He⁺ beside a point charge of −1 at a separation of 3, lowest π state: a lower bound from the local energy, built term by term

An electron moves around two fixed point charges on the z axis: A, of charge 2, at z = −1.5, and B, of charge −1, at z = 1.5. Its distances are a from A and b from B. E is the lowest level with angular momentum 1 about the z axis. In atomic units, without the constant Coulomb energy between A and B,
  H = −∇²/2 + V, with V = 1/b − 2/a.
A large variational calculation gives E ≈ −0.238119 (computed), and the continuum for this symmetry starts at 0. The task is to prove a lower bound without a basis set.

Use the prolate spheroidal coordinates λ = (a + b)/3 and μ = (a − b)/3, and let p = λ² − μ², so that λ ≥ 1, −1 ≤ μ ≤ 1 and V = 2μ/p − 2λ/(3p). The lowest state is unique and has no nodes beyond those that its symmetry forces, so it is χ times a function of λ and μ, where χ = x + iy. As ∇²χ = 0, ∇²(χf) = χΔf, where Δf = ∇²f + 2∇χ·∇f/χ. Then
  |∇λ|² = 4(λ² − 1)/(9p), |∇μ|² = 4(1 − μ²)/(9p), ∇λ·∇μ = 0, Δλ = 16λ/(9p), Δμ = −16μ/(9p).

The local energy of φ = χ exp(−S) is
  W = Hφ/φ = V + ΔS/2 − |∇S|²/2.
For any state ψ of this form, integration by parts gives ⟨ψ|H − W|ψ⟩ = ∫|∇ψ − ψ∇φ/φ|²/2 ≥ 0, so E ≥ inf W (Barta's inequality). Here S must be finite inside the region. It may have cusps, but no kink across a surface, which would add a delta function to W. W is concave in the coefficients of S, so optimizing them is a convex problem with one constraint for each configuration, and only a few constraints are active. Adding a multiple of f to S changes W at the rate Δf/2 − ∇S·∇f. It can raise the best bound by at most its coefficient times the sum of these rates, weighted by the active constraints' Lagrange multipliers. Limits are for ε → 0⁺. Where W diverges, the constraint is that its leading coefficient is not negative, and the rates are those of that coefficient. The rates use the printed coefficients. Multipliers and optimized values are only computed. The multipliers add up to 1, apart from those where W diverges, and negligible ones are left out. “Proved” means that W ≥ the bound, with its denominators cleared, was verified rigorously for all configurations by Bernstein subdivision. Proved bounds are rounded down, and the gaps and their percentages come from the bounds and E as printed.

Start with S = αλ + βμ, for which
  W = −2α²(λ² − 1)/(9p) − 2β²(1 − μ²)/(9p) + 2(4α − 3)λ/(9p) + 2(9 − 4β)μ/(9p).
With β = 1.8 and α = 1.28, E ≥ −0.365 is proved, which leaves a gap of 0.13 to the computed E.
At the optimum, the active constraints are:
  (1) λ = 1/ε + 1, μ = 0 (far away, in the midplane): W → −2α²/9, multiplier 0.71
  (2) λ = 1, μ = −0.59 (between A and B, 0.62 from A): multiplier 0.29
Constraint (1) lies on λ = 1/ε + 1, where
  W → −2α²/9.

Each new term comes from a scan of simple ones, with constants sized from the variational wave function. Every candidate in turn is added, with all the coefficients roughly optimized, and one is picked by how much of the gap it closes, with a penalty for a long Δf. The other candidates shown are sampled afterwards, favouring those that gain, but leaving out any that beat it or nearly tie. Pairs of the candidates shown are tried too, though some may be skipped. A pair is kept only if it looks clearly better than those tried that include the term picked and have no tiny coefficient. The search also tries dropping a term that it added earlier, or changing any constant in it. These tries are reported only when they are adopted.

Round 1. About 40 candidates are tried for a term γf, including these:
  f = λμ², Δf = 8(λ − 3λμ²)/(9p).
  f = μ⁵, Δf = 80(μ³ − 2μ⁵)/(9p).
  f = μ⁴/λ², Δf = 8(2μ²/λ² − μ⁴/λ⁴ − 5μ⁴/λ²)/(3p).
  f = ln(0.5 + λ + μ), Δf = (16(λ − μ)/(0.5 + λ + μ) + 4(μ² − λ²)/(0.5 + λ + μ)²)/(9p).
  f = ln(10 + λ), Δf = (16λ/(10 + λ) − 4(λ² − 1)/(10 + λ)²)/(9p).
  f = ln(2 + λ + μ), Δf = (16(λ − μ)/(2 + λ + μ) + 4(μ² − λ²)/(2 + λ + μ)²)/(9p).
  f = ln(1 + λ), Δf = (16λ/(1 + λ) − 4(λ² − 1)/(1 + λ)²)/(9p).
With all the coefficients optimized again:
  f | rates at (1), (2) | weighted sum | best γ | bound
  λμ² | 0, 0.91 | 0.26 | no gain (meaning under about 1% of what is left to gain)
  μ⁵ | 0, −0.91 | −0.26 | −0.015 | −0.359
  μ⁴/λ² | 0, 0.59 | 0.17 | 0.014 | −0.360
  ln(0.5 + λ + μ) | 0, 1.2 | 0.35 | 0.40 | −0.263
  ln(10 + λ) | 0, 0.12 | 0.035 | 12 | −0.253
  ln(2 + λ + μ) | 0, 0.53 | 0.15 | 1.1 | −0.263
  ln(1 + λ) | 0, 0.68 | 0.20 | 0.63 | −0.248
Keep ln(1 + λ), so that S = αλ + βμ + γ ln(1 + λ).
With γ = 0.63, β = 1.7 and α = 1.05, E ≥ −0.2485 is proved, which leaves a gap of 0.010.
At the optimum, the active constraints are:
  (1) λ = 2.38, μ = −0.57 (2.7 from A): multiplier 0.94
  (2) λ = 1, μ = −0.58 (between A and B, 0.63 from A): multiplier 0.06
Constraint (2) lies on λ = 1, where
  W = −2β²/9 + 2(4α + 2γ − 3)/(9(1 − μ²)) + 2(9 − 4β)μ/(9(1 − μ²)).

Round 2. About 35 candidates are tried for a term δf, including these:
  f = 1/(1.5 − μ), Δf = (8(1 − μ²)/(1.5 − μ)³ − 16μ/(1.5 − μ)²)/(9p).
  f = 1/(3 − μ), Δf = (8(1 − μ²)/(3 − μ)³ − 16μ/(3 − μ)²)/(9p).
  f = μ², Δf = 8(1 − 5μ²)/(9p).
  f = μ²/(0.3 + μ²), Δf = (8(1 − 5μ²)/(0.3 + μ²) + 8(9μ⁴ − 5μ²)/(0.3 + μ²)² + 32(μ⁴ − μ⁶)/(0.3 + μ²)³)/(9p).
With all the coefficients optimized again:
  f | rates at (1), (2) | weighted sum | best δ | bound
  1/(1.5 − μ) | 0.0062, 0.054 | 0.0091 | 0.30 | −0.2454
  1/(3 − μ) | 0.0012, 0.011 | 0.0018 | 5.6 | −0.2385
  μ² | 0.057, 0.42 | 0.079 | 0.11 | −0.2403
  μ²/(0.3 + μ²) | −0.046, −0.39 | −0.067 | −0.062 | −0.2443
Keep 1/(3 − μ), so that S = αλ + βμ + γ ln(1 + λ) + δ/(3 − μ).
With δ = 5.64, γ = 0.606, β = 1.3224 and α = 1.0263, E ≥ −0.23856 is proved, which leaves a gap of 0.00044.
At the optimum, the active constraints are:
  (1) λ = 2.42, μ = −0.63 (2.7 from A): multiplier 0.83
  (2) λ = 2.4, μ = 0.4 (3.0 from B): multiplier 0.12
  (3) λ = 1, μ = −0.64 (between A and B, 0.54 from A): multiplier 0.05

Round 3. About 35 candidates are tried for a term ηf, including these:
  f = λμ².
  f = μ²/λ, Δf = 8(1/λ − μ²/λ³ − 6μ²/λ)/(9p).
  f = μ⁵.
  f = ln(5 + λ² − μ²), Δf = (16(λ² − μ² − λ⁴ + μ⁴)/(5 + λ² − μ²)² − 8(2 − 5λ² − 5μ²)/(5 + λ² − μ²))/(9p).
  f = μ³, Δf = 8(μ − 3μ³)/(3p).
  f = ln(5 + λ + μ), Δf = (16(λ − μ)/(5 + λ + μ) + 4(μ² − λ²)/(5 + λ + μ)²)/(9p).
  f = ln(λ² + μ²), Δf = 8(2 + 3λ² + 3μ²)/(9(λ² + μ²)²).
With all the coefficients optimized again:
  f | rates at (1), (2), (3) | weighted sum | best η | bound
  λμ² | 0.036, −0.25, 0.82 | 0.041 | 0.00060 | −0.23853
  μ²/λ | 0.0282, −0.0349, −0.411 | −0.0013 | no gain
  μ⁵ | −0.11, 0.016, −1.0 | −0.14 | −0.00091 | −0.23842
  ln(5 + λ² − μ²) | −0.045, −0.027, 0.49 | −0.016 | −0.014 | −0.23835
  μ³ | −0.073, −0.019, −0.62 | −0.094 | −0.0025 | −0.23834
  ln(5 + λ + μ) | −0.0144, −0.0397, 0.308 | −0.0013 | −0.024 | −0.23853
  ln(λ² + μ²) | −0.115, −0.138, 2.10 | −0.0070 | no gain
Keep μ³, so that S = αλ + βμ + γ ln(1 + λ) + δ/(3 − μ) + ημ³.
With η = −0.0025, δ = 5.553, γ = 0.606, β = 1.33186 and α = 1.0256, E ≥ −0.23835 is proved, which leaves a gap of 0.00023.
At the optimum, the active constraints are:
  (1) λ = 2.42, μ = −0.59 (2.7 from A): multiplier 0.569
  (2) λ = 2.41, μ = 0.08 (3.5 from B): multiplier 0.21
  (3) λ = 2.4, μ = −1 (on the axis, 2.1 from A): multiplier 0.16
  (4) λ = 1, μ = −0.6 (between A and B, 0.60 from A): multiplier 0.06
  (5) λ = 1, μ = 0 (between A and B, in the midplane): multiplier 0.001
Constraint (3) lies on μ = −1, where
  W = 8γλ/(9(1 + λ)(λ² − 1)) − 2γ/(9(1 + λ)²) + (16β + δ + 48η − 36)/(18(λ² − 1)) + 2(4α − 3)λ/(9(λ² − 1)) − 2(α + γ/(1 + λ))²/9.

Round 4. About 25 candidates are tried for a term ζf, including these:
  f = μ²/λ.
  f = λ/(1 + λ), Δf = 8/(9(1 + λ)(λ² − μ²)).
  f = ln(1.5 − μ²), Δf = (8(5μ² − 1)/(1.5 − μ²) + 16(μ⁴ − μ²)/(1.5 − μ²)²)/(9p).
  f = ln(5 + λ + μ).
  f = μ²/(0.3 + μ²).
  f = μ²/(1 + μ²), Δf = 8(1 − 8μ² − μ⁴)/(9(1 + μ²)³(λ² − μ²)).
With all the coefficients optimized again:
  f | rates at (1), (2), (3), (4), (5) | weighted sum | best ζ | bound
  μ²/λ | 0.0349, 0.0210, −0.108, −0.118, 0.444 | 0.00035 | no gain
  λ/(1 + λ) | −0.017, −0.016, −0.019, 0.35, 0.22 | 0.0051 | 0.062 | −0.238143
  ln(1.5 − μ²) | −0.071, −0.034, 0.75, −0.58, −0.30 | 0.037 | 0.00012 | −0.238337
  ln(5 + λ + μ) | −0.0162, −0.0356, 0.0102, 0.259, −0.00238 | 0.00048 | no gain
  μ²/(0.3 + μ²) | −0.045, 0.14, −0.066, −0.40, 1.5 | −0.029 | no gain
  μ²/(1 + μ²) | −0.0027, 0.047, −0.093, −0.048, 0.44 | −0.0090 | −0.00084 | −0.238334
Keep λ/(1 + λ), so that S = αλ + βμ + γ ln(1 + λ) + δ/(3 − μ) + ημ³ + ζλ/(1 + λ).
With ζ = 0.062, η = −0.00253, δ = 5.5516, γ = 0.5576, β = 1.331906 and α = 1.03451, E ≥ −0.238144 is proved, which leaves a gap of 0.000025.

In all, S = 1.03451λ + 1.331906μ + 0.5576 ln(1 + λ) + 5.5516/(3 − μ) − 0.00253μ³ + 0.062λ/(1 + λ)
gives E ≥ −0.238144. The gap is 0.020% of the first one, and 0.010% of the binding energy. Optimized, all the terms give −0.238143, and leaving out one that was added earlier would give:
  without ln(1 + λ): −0.2479
  without 1/(3 − μ): −0.2430
  without μ³: −0.23834